Two proposed lower bounds for masses 3/2, 1 and 4 and charges −1, −1/2 and 5/4

In the 3D continuum (ħ = 1), three particles with masses 3/2, 1 and 4 and charges −1, −1/2 and 5/4 have
H = p₁²/3 + p₂²/2 + p₃²/8 + 1/(2r₁₂) − 5/(4r₁₃) − 5/(8r₂₃).
E is the bottom of the spectrum at zero total momentum.
Test these claims.
(a) p₃² = (p₁ + p₂)² ≤ 2p₁² + 2p₂² decouples the particles, with masses 6/7 and 2/3. Dropping the repulsion, E ≥ −(6/7)·(5/4)²/2 − (2/3)·(5/8)²/2.
(b) With reduced masses the bare state is exp(−15r₁₃/11 − r₂₃/2), where ⟨r₁₂⟩ ≤ 3.243. Bazley's projection gives E ≥ −355/352 + min((1/2)/3.243, 15/128).

Final and intermediate bounds are rounded outwards (lower ones down, upper ones up) unless marked otherwise, with their coefficients rounded in the safe direction and the masses around a fixed centre up. The gap comes from the printed bounds.

1. A trial state. Any state's mean energy bounds E from above. Put r₁₂ = x + y, r₁₃ = x + z, r₂₃ = y + z, with volume r₁₂r₁₃r₂₃ dx dy dz. For the weight exp(−αx − βy − γz), let Π = αβγ. In units of 1/Π³, the overlap (the integral of 1) is 2(α + β + γ)(αβ + αγ + βγ) − 4Π, and the integral of 1/r₁₂ is 2α²β² + (α + β + γ)Π. By parts, ψ = e^(−F) has ⟨p²⟩ = ⟨∇²F⟩/2. Take ψ = exp(−5r₁₃ − r₂₃/2).
ψ² has (α, β, γ) = (10, 1, 11), Π = 110 and overlap 2·22·131 − 4·110 = 5324. 1/r₁₂ gives 2·10² + 2420 = 2620, 1/r₁₃ gives 2·110² + 2420 = 26620 and 1/r₂₃ gives 2·11² + 2420 = 2662.
Then p₁² gives 5·26620 = 133100, p₂² gives (1/2)·2662 = 1331 and p₃² gives 5·26620 + (1/2)·2662 = 134431. The kinetic energy is (1/3)·133100 + (1/2)·1331 + (1/8)·134431 = 1484065/24 and the net attraction is −(1/2)·2620 + (5/4)·26620 + (5/8)·2662 = 134515/4.
Multiplying the exponents by λ gives ⟨H⟩ ≤ 11.615λ² − 6.3164λ. At λ ≈ 0.2719, E ≤ −6.3164²/(4·11.615) ≤ −0.8587.

2. A bound that holds. Since p₃² = (p₁ + p₂)² = 5p₁²/8 − 5p₂²/3 + (8/3)((3/8)p₁ + p₂)², the kinetic energy is at least that of masses 1.22 and 12/7 around a fixed centre. Without 1/(2r₁₂) the ground state is exp(−1.525r₁₃ − 15r₂₃/14), at −61/64 − 75/224 = −577/448, and the next level is 225/896 higher. The bare ground state has ⟨r₁₂⟩ = 3/3.05 + 3/(15/7) − (3·1.525² + 7·1.525·(15/14) + 3·(15/14)²)/(2·(727/280)³) ≤ 1.760, so by Cauchy–Schwarz 1/(2r₁₂) is at least (1/2)/1.760 times its projector. That lifts this one state and leaves the next level where it is.
E ≥ −577/448 + min((1/2)/1.760, 225/896) = −929/896 ≥ −1.0369.

3. The claims.
(a) comes to −0.7999 (rounded down), and is false: the trial state lies at least 0.0588 below it. That raises the kinetic energy, where a lower bound has to lower it.
(b) comes to about −0.8913, which the bounds here don't decide. The argument fails. That state isn't an eigenfunction without repulsion. The term (1/4)p₁·p₂ takes both signs, and a correlated state can make it negative.

Result: −1.0369 ≤ E ≤ −0.8587. The gap is 20.8% of the trial state's total binding, 0.8587.